The cost of spin 25/2 in Db⁷²⁺

In atomic units and in the continuum, 33 electrons around a fixed charge 105 have H = Σ (pᵢ²/2 − 105/rᵢ) + Σ 1/rᵢⱼ, with 528 pairs. E is the lowest energy, and E′ the lowest with 29 spins up and 4 down (total spin at least 25/2). Bound Δ = E′ − E.

Final and intermediate bounds are rounded outwards (lower ones down, upper ones up), with their coefficients rounded in the safe direction. Percentages come from the printed numbers.

1. Bare shells. Each spin has n² places at −11025/(2n²). Freely filled, the shells hold 2, 8, 18, 5. At spin 25/2 they hold 1, 4, 9, 15 up and 1, 3 down. Without repulsion,
E ≥ −(11025/2)·(2 + 8/4 + 18/9 + 5/16) ≥ −34798,
E′ ≥ −(11025/2)·(2 + 7/4 + 9/9 + 15/16) ≥ −31353.

2. Screened shells. Let v = δ/(e^(δr) − 1). Lowering the centrifugal 1/r² to v² + δv makes −105v solvable (Eckart), with levels −(105/n − nδ/2)²/2 for all ℓ < n. Once n²δ ≥ 210 a level counts as 0, which is higher. The two fillings give at least
S = −(105 − δ/2)² − 4(105/2 − δ)² − 9(35 − 3δ/2)² = −33075 + 1470δ − 49δ²/2, if δ ≥ 105/8, which unbinds n = 4 and leaves 5 of the 33 at zero energy;
S′ = −(105 − δ/2)² − (7/2)(105/2 − δ)² − (9/2)(35 − 3δ/2)² − (15/2)(105/4 − 2δ)² = −1003275/32 + 3465δ/2 − 351δ²/8.
A cloud with potential Q(1/r − v) turns p²/2 − 105/r into Q/105 of the screened operator plus 1 − Q/105 of the bare one, and each is filled separately.

3. Onsager's inequality. The kernel (1 − e^(−μr))/r < 1/r is positive definite, and completing its square about a potential u(r)/r with u(0) = 0 gives Σ 1/rᵢⱼ ≥ Σ u(rᵢ)/rᵢ − ½∫(u′² + u″²/μ²)dr − 33μ/2. For u = Q(1 − rv) the integral term is Q²(δ + δ³/(5μ²))(15 − π²)/36, and (15 − π²)/36 < 1/7. Here and below, the rows show each energy's best Q from a scan of integers, and one other.
Q = 33, μ = 1.6δ: E ≥ (11/35)S − (24/35)·34798 − (1089/7 + 1089/(35·1.6²) + 33·1.6/2)δ ≥ −34257 + 267.8δ − 7.7δ², at least −31930 for δ = 17.
Q = 37, μ = 1.7δ: E ≥ (37/105)S − (68/105)·34798 − (1369/7 + 1369/(35·1.7²) + 33·1.7/2)δ ≥ −34191 + 280.8δ − 8.634δ², at least −31909 for δ = 16.
Q = 33, μ = 1.6δ: E′ ≥ (11/35)S′ − (24/35)·31353 − (1089/7 + 1089/(35·1.6²) + 33·1.6/2)δ ≥ −31353 + 350.3δ − 13.79δ², at least −29130 for δ = 13.
Q = 38, μ = 1.7δ: E′ ≥ (38/105)S′ − (67/105)·31353 − (1444/7 + 1444/(35·1.7²) + 33·1.7/2)δ ≥ −31353 + 378.3δ − 15.88δ², at least −29101 for δ = 12.

4. Trial states. For this bound, take the fillings 1s² 2p⁶ 2s² 3d¹⁰ 3s² 3p⁶ 4f⁵ and 1s² 2p⁶ 2s¹ 3d⁵ 3s¹ 3p³ 4f⁷ 4s¹ 4p³ 4d⁴, which needn't be the atom's own. Average over determinants and drop exchange. By Newton's theorem each pair repels by at most ⟨1/r⟩ of its later member, so each subshell sees a point charge Z* and can be hydrogenic. Within a nodeless one there is a further factor 1 − C(4n, 2n)/16ⁿ, at most 5/8 for 1s, 0.73 for 2p, 0.78 for 3d and 0.81 for 4f. Some combination of hydrogenic 3d and 4d is orthogonal to the 3d already chosen, and serves as 4d with energy at most −Z*²/32; likewise for 2s, 3s, 3p, 4s and 4p.
1s²: Z* = 105 − 5/16 = 104.6875, energy −2·104.6875²/2 ≤ −10959
2p⁶: Z* = 105 − 2 − 2.5·0.73 = 101.175, energy −6·101.175²/8 ≤ −7677
2s²: Z* = 105 − 8 − 0.5 = 96.5, energy −2·96.5²/8 ≤ −2328
3d¹⁰: Z* = 105 − 10 − 4.5·0.78 = 91.49, energy −10·91.49²/18 ≤ −4650
3s²: Z* = 105 − 20 − 0.5 = 84.5, energy −2·84.5²/18 ≤ −793
3p⁶: Z* = 105 − 22 − 2.5 = 80.5, energy −6·80.5²/18 ≤ −2160
4f⁵: Z* = 105 − 28 − 2·0.81 = 75.38, energy −5·75.38²/32 ≤ −887
The sum gives E ≤ −29454.
1s²: Z* = 105 − 5/16 = 104.6875, energy −2·104.6875²/2 ≤ −10959
2p⁶: Z* = 105 − 2 − 2.5·0.73 = 101.175, energy −6·101.175²/8 ≤ −7677
2s¹ (1↑, 0↓): Z* = 105 − 8 = 97, energy −97²/8 ≤ −1176
3d⁵ (5↑, 0↓): Z* = 105 − 9 − 2·0.78 = 94.44, energy −5·94.44²/18 ≤ −2477
3s¹ (1↑, 0↓): Z* = 105 − 14 = 91, energy −91²/18 ≤ −460
3p³ (3↑, 0↓): Z* = 105 − 15 − 1 = 89, energy −3·89²/18 ≤ −1320
4f⁷ (7↑, 0↓): Z* = 105 − 18 − 3·0.81 = 84.57, energy −7·84.57²/32 ≤ −1564
4s¹ (1↑, 0↓): Z* = 105 − 25 = 80, energy −80²/32 = −200
4p³ (3↑, 0↓): Z* = 105 − 26 − 1 = 78, energy −3·78²/32 ≤ −570
4d⁴ (4↑, 0↓): Z* = 105 − 29 − 1.5 = 74.5, energy −4·74.5²/32 ≤ −693
The sum gives E′ ≤ −27096.

Result: Δ ≥ 29454 − 29101 = 353 and Δ ≤ 31909 − 27096 = 4813. So the ground state of Db⁷²⁺ has spin at most 23/2. The bare shells alone give Δ ≥ −1899, so the proof needs the screening. The interval from 353 to 4813 is 129% as wide as the bare value of Δ, which step 1 puts at 34798 − 31353 = 3445. A numerical mean field gives −30324 and −27715, so Δ ≈ 2609 (uncertified).

Second case. E is the lowest energy, and E′ the lowest with 28 spins up and 5 down (total spin at least 23/2).

1. Bare shells. Each spin has n² places at −11025/(2n²). Freely filled, the shells hold 2, 8, 18, 5. At spin 23/2 they hold 1, 4, 9, 14 up and 1, 4 down. Without repulsion,
E ≥ −(11025/2)·(2 + 8/4 + 18/9 + 5/16) ≥ −34798,
E′ ≥ −(11025/2)·(2 + 8/4 + 9/9 + 14/16) = −518175/16 ≥ −32386.

2. Screened shells. The two fillings give at least
S = −(105 − δ/2)² − 4(105/2 − δ)² − 9(35 − 3δ/2)² = −33075 + 1470δ − 49δ²/2, if δ ≥ 105/8, which unbinds n = 4 and leaves 5 of the 33 at zero energy;
S′ = −(105 − δ/2)² − 4(105/2 − δ)² − (9/2)(35 − 3δ/2)² − 7(105/4 − 2δ)² = −518175/16 + 3465δ/2 − 339δ²/8.

3. Onsager's inequality. The kernel (1 − e^(−μr))/r < 1/r is positive definite, and completing its square about a potential u(r)/r with u(0) = 0 gives Σ 1/rᵢⱼ ≥ Σ u(rᵢ)/rᵢ − ½∫(u′² + u″²/μ²)dr − 33μ/2.
Q = 33, μ = 1.6δ: E ≥ (11/35)S − (24/35)·34798 − (1089/7 + 1089/(35·1.6²) + 33·1.6/2)δ ≥ −34257 + 267.8δ − 7.7δ², at least −31930 for δ = 17.
Q = 37, μ = 1.7δ: E ≥ (37/105)S − (68/105)·34798 − (1369/7 + 1369/(35·1.7²) + 33·1.7/2)δ ≥ −34191 + 280.8δ − 8.634δ², at least −31909 for δ = 16.
Q = 33, μ = 1.6δ: E′ ≥ (11/35)S′ − (24/35)·32386 − (1089/7 + 1089/(35·1.6²) + 33·1.6/2)δ ≥ −32386 + 350.3δ − 13.32δ², at least −30084 for δ = 13.
Q = 38, μ = 1.7δ: E′ ≥ (38/105)S′ − (67/105)·32386 − (1444/7 + 1444/(35·1.7²) + 33·1.7/2)δ ≥ −32386 + 378.3δ − 15.34δ², at least −30056 for δ = 12.

4. Trial states.
1s²: Z* = 105 − 5/16 = 104.6875, energy −2·104.6875²/2 ≤ −10959
2p⁶: Z* = 105 − 2 − 2.5·0.73 = 101.175, energy −6·101.175²/8 ≤ −7677
2s²: Z* = 105 − 8 − 0.5 = 96.5, energy −2·96.5²/8 ≤ −2328
3d¹⁰: Z* = 105 − 10 − 4.5·0.78 = 91.49, energy −10·91.49²/18 ≤ −4650
3s²: Z* = 105 − 20 − 0.5 = 84.5, energy −2·84.5²/18 ≤ −793
3p⁶: Z* = 105 − 22 − 2.5 = 80.5, energy −6·80.5²/18 ≤ −2160
4f⁵: Z* = 105 − 28 − 2·0.81 = 75.38, energy −5·75.38²/32 ≤ −887
The sum gives E ≤ −29454.
1s²: Z* = 105 − 5/16 = 104.6875, energy −2·104.6875²/2 ≤ −10959
2p⁶: Z* = 105 − 2 − 2.5·0.73 = 101.175, energy −6·101.175²/8 ≤ −7677
2s²: Z* = 105 − 8 − 0.5 = 96.5, energy −2·96.5²/8 ≤ −2328
3d⁵ (5↑, 0↓): Z* = 105 − 10 − 2·0.78 = 93.44, energy −5·93.44²/18 ≤ −2425
3s¹ (1↑, 0↓): Z* = 105 − 15 = 90, energy −90²/18 = −450
3p³ (3↑, 0↓): Z* = 105 − 16 − 1 = 88, energy −3·88²/18 ≤ −1290
4f⁷ (7↑, 0↓): Z* = 105 − 19 − 3·0.81 = 83.57, energy −7·83.57²/32 ≤ −1527
4s¹ (1↑, 0↓): Z* = 105 − 26 = 79, energy −79²/32 ≤ −195
4p³ (3↑, 0↓): Z* = 105 − 27 − 1 = 77, energy −3·77²/32 ≤ −555
4d³ (3↑, 0↓): Z* = 105 − 30 − 1 = 74, energy −3·74²/32 ≤ −513
The sum gives E′ ≤ −27919.

Result: Δ ≥ 29454 − 30056 = −602 and Δ ≤ 31909 − 27919 = 3990. The first says less than the trivial Δ ≥ 0, so these bounds don't exclude spin 23/2 from the ground state. The interval from 0 to 3990 is 165% as wide as the bare value of Δ, which step 1 puts at 34798 − 32386 = 2412. A numerical mean field gives −30324 and −28580, so Δ ≈ 1744 (uncertified).